14 particles with the Yukawa repulsion exp(−2r)/r in a periodic 2D cell

14 identical classical particles lie in a periodic cell of area 14, which is a 60° rhombus. They and their images interact by v(r) = exp(−2r)/r. Enclose e₀, the least value of the energy per particle e.

Bounds, including those on the frustration, are rounded outwards (lower ones down, upper ones up). Gaps come from the printed bounds.

The edges are 4.021, 4.021, and the wave exp(2πik·x) with indices (n₁ n₂) has k² = q/12.124, where q = n₁² + n₂² − n₁n₂. Take Ewald's split v = s + w with s = ∫ exp(−τr²) exp(−1/τ) dτ/√(πτ) over τ > π, and let a hat denote the Fourier transform. Then e = b + ½ Σ s(r) + ½ Σ m ŵ(k). The first sum is over a particle's partners and images, averaged over particles, and the second over k ≠ 0, with m = |Σ exp(2πik·x)|²/196. The constant is b = [ŵ(0) − w(0)]/2 = 0.36505. Both sums are nonnegative, so e₀ ≥ 0.3650.

A Bravais lattice fits if its reciprocal basis has integer indices with determinant ±14. The best found are:
basis | q | first three r (partners) | ½ Σ s | ½ Σ m ŵ | e, at most
(4 2) (1 4) | 12, 13 | 0.995 (2), 1.035 (2), 1.252 (2) | 0.017945 | 0.015531 | 0.39853
(1 3) (5 1) | 7, 21 | 0.76 (2), 1.316 (2), 1.52 (6) | 0.06011 | 0.04795 | 0.4732
(2 0) (3 7) | 4, 37 | 0.574 (2), 1.149 (2), 1.723 (2) | 0.216 | 0.154 | 0.736
(1 2) (7 0) | 3, 49 | 0.497 (2), 0.995 (2), 1.492 (2) | 0.3639 | 0.2436 | 0.973
The best of 304 numerical descents is lower by 0.00038. A particle's nearest partners average 1.71 at 0.98–1.01, 0.57 at 1.02, 1.71 at 1.03–1.07, 0.29 at 1.13, 0.29 at 1.17 and 0.43 at 1.21, and its verified energy gives e₀ ≤ 0.39815.

Following Delsarte and Yudin, move a function g(x) = Σ g_k cos(2πk·x)/14 from the first sum to the second. Both stay nonnegative if g lies below s summed over images and g_k ≥ −ŵ(k), and the bound rises by [g₀ − g(0)]/2. Linear programs find g, and Taylor bounds on boxes prove the inequality. Gaps are relative to the 0.0331 between b and the upper bound. Unused waves have g_k = 0, so their ½ Σ m ŵ is dropped, which is listed for the best trial on the same scale. The relaxed (dual) optimum can give an unused wave an impossible m ≤ −0.002, and the first with k² < 5.5 is named.
q up to | waves | lower bound | gap | dropped | violated | seconds
4 | 18 | 0.3753 | 69% | 46% | m(3 2) = −0.19 | 0.1
7 | 30 | 0.3781 | 61% | 45% | m(3 3) = −0.25 | 0.09
13 | 54 | 0.38939 | 26% | 2.6% | m(5 4) = −0.15 | 0.1
27 | 96 | 0.39434 | 12% | under 0.1% | m(6 4) = −0.042 | 0.1
39 | 150 | 0.39477 | 10% | under 0.1% | m(7 6) = −0.034 | 0.2
61 | 222 | 0.39489 | 9.8% | under 0.1% | m(9 6) = −0.040 | 0.2
So 0.39489 ≤ e₀ ≤ 0.39815.

Some waves of the best certificate, with m averaged over those related by symmetry (uncertified; 0 means zero within the solvers' tolerance):
indices | number | q | k | ŵ | ŵ + g_k | m, relaxed | m, trial
(1 1) | 6 | 1 | 0.287 | 0.659 | 0.702 | 0 | 2×10⁻⁶
(2 1) | 6 | 3 | 0.497 | 0.235 | 0.244 | 0 | 0.0001
(2 2) | 6 | 4 | 0.574 | 0.152 | 0.153 | 0 | 0.0002
(3 2) | 12 | 7 | 0.760 | 0.0472 | 0.0372 | 0 | 0.0015
(3 3) | 6 | 9 | 0.862 | 0.0232 | 0.0110 | 0 | 0.0011
(4 2) | 6 | 12 | 0.995 | 0.00846 | 0 | 0.032 | 0.14
(4 3) | 12 | 13 | 1.035 | 0.00611 | 0 | 0.28 | 0.28
(4 4) | 6 | 16 | 1.149 | 0.00236 | 0 | 0.41 | 0.018
(5 3) | 12 | 19 | 1.252 | 0.000933 | 3.9×10⁻⁵ | 0 | 0.11
(5 4) | 12 | 21 | 1.316 | 0.000509 | 0.00056 | 0 | 0.023
Over all waves, and from unrounded values, the trial's ½ Σ (ŵ + g_k) m is 44% of the gap, with 10% from (3 2), and its pairs' s − g is the rest.

The infinite triangular crystal has e = 0.39354. This cell provably frustrates it, by between 0.0013 and 0.0047 per particle.